The form factor and mean inverse radius of a valence electron in Hellmann's pseudopotential, for l = 3

One particle moves in the 3D continuum with H = −½∇² + V, where V = −1/r + 3 exp(−r/2)/r. Its lowest state with angular momentum l = 3 is ψ, with energy E₀. Enclose the form factor F = ⟨sin(qr)/(qr)⟩ at q = 1/10 and the mean inverse radius ⟨1/r⟩, using trial functions that are r³ exp(−κr) times a polynomial of n terms. Bounds are rounded outwards. Widths are taken from the printed bounds; other table entries, intermediate steps and diagnostics use unrounded values.

The bound τ is rounded up, except where it multiplies another number. The table's energies E are rounded up too.

The core term is positive, so V ≥ −1/r, and the second l = 3 level is at least that Coulomb problem's, β = −1/50.

Take the radial trial function φ = (1 + r/2)g, with g = r³ exp(−3r/10). Averages over the density g²r² are [rᵏ exp(−μr)] = (2187/8750000000)(k + 8)!/(3/5 + μ)^(k + 9). Hφ = hg, with h = −9/(5r) + 41/200 − 9r/400 + (3/r + 3/2) exp(−r/2). The squared norm is 1 + 15 + 125/2 = 157/2, while [(1 + r/2)h] ≈ −27/200 − 139/200 + 6/5 − 45/16 + 0.001762995 + 0.01282178 + 0.02622637 ≈ −2.40169 and [h²] ≈ 0.0735885. So E ≈ −0.030595, which before rounding leaves the variance σ² ≈ 1.3941×10⁻⁶. By Temple and Eckart, φ's angle to ψ has tan θ ≤ τ = σ/(β − E) = 0.0011807/0.010595 ≈ 0.112.

Expanding ⟨ψ|A|φ⟩ about either state shows that their means differ by at most τ(Δ + Δ_ψ), where Δ and Δ_ψ are the standard deviations of A in φ and ψ. For A = sin(r/10)/(r/10), φ has ⟨A⟩ ≈ 0.5357 and ⟨A²⟩ ≈ 0.33545, so Δ = 0.2202. The gap limits ψ's spread: Aψ's excited part has the energy ½⟨A′²⟩, so Δ_ψ² ≤ ⟨A′²⟩/(2(β − E)) ≤ 0.3435², as |A′| ≤ 1/20. So ⟨A⟩ ≤ 0.5357 + 0.1114×(0.2202 + 0.3435) < 0.5986, and likewise ⟨A⟩ ≥ 0.472.

For A = 1/r, φ has ⟨A⟩ = 193/3140 ≈ 0.06146 and ⟨A²⟩ = 116/27475, so Δ = 0.02107. For l = 3, the kinetic energy T obeys T/2 − 1/r ≥ −1/16, so T ≤ 2(H + 1/16), and Hardy's 1/r² ≤ 8T/49 gives Δ_ψ² ≤ 0.01042 − ⟨A⟩² ≤ 0.08523², with the lower bound found next. So ⟨A⟩ ≤ 0.06146 + 0.1114×(0.02107 + 0.08523) < 0.07332. From below, A ≥ 0 is enough (Weinhold): ⟨A⟩ ≥ ⟨ψ|A|φ⟩²/0.06146 ≥ (0.06146 − 0.1114×0.02107)²/(0.06146(1 + τ²)) ≈ 0.05616.

Each row takes the round κ with the least τ, in a range set by a numerical estimate of ⟨r⟩, with round coefficients up to n = 2 and Ritz vectors beyond, all evaluated in exact rationals. The times leave out the search:
n | κ | ms | E | σ | τ | F in φ | in ψ | ⟨1/r⟩ in φ | in ψ
1 | 1/5 | 0.8 | −0.0297716 | 0.00332 | 0.341 | 0.3630 | [0.147, 0.579] | 0.05000 | [0.0340, 0.0897]
2 | 3/10 | 0.6 | −0.0305947 | 0.00118 | 0.112 | 0.5357 | [0.472, 0.599] | 0.06146 | [0.0561, 0.0734]
3 | no smaller τ found | – | – | – | – | – | – | – | –
4 | 3/10 | 4 | −0.0306571 | 0.000436 | 0.0410 | 0.5074 | [0.483, 0.532] | 0.05967 | [0.0578, 0.0640]
6 | 3/10 | 5 | −0.0306577 | 9.95×10⁻⁵ | 0.00934 | 0.5076 | [0.502, 0.514] | 0.05968 | [0.0592, 0.0607]
8 | 3/8 | 8 | −0.0306578 | 9.29×10⁻⁵ | 0.00872 | 0.5076 | [0.502, 0.513] | 0.05968 | [0.0593, 0.0606]
12 | 2/5 | 17 | −0.0306578 | 2.15×10⁻⁶ | 0.000202 | 0.50759 | [0.50746, 0.50771] | 0.059683 | [0.059674, 0.059705]

The last intervals are 0.049% and 0.052% of their middles wide. Finite differences (uncertified) give F = 0.5076 and ⟨1/r⟩ = 0.05968, and the rest of the spectrum from −0.0196, so β keeps 96% of the gap. The worked φ's true tan θ is 0.071, against 0.12. For F, the true Δ_ψ is 0.238, against the last row's bound of 0.343.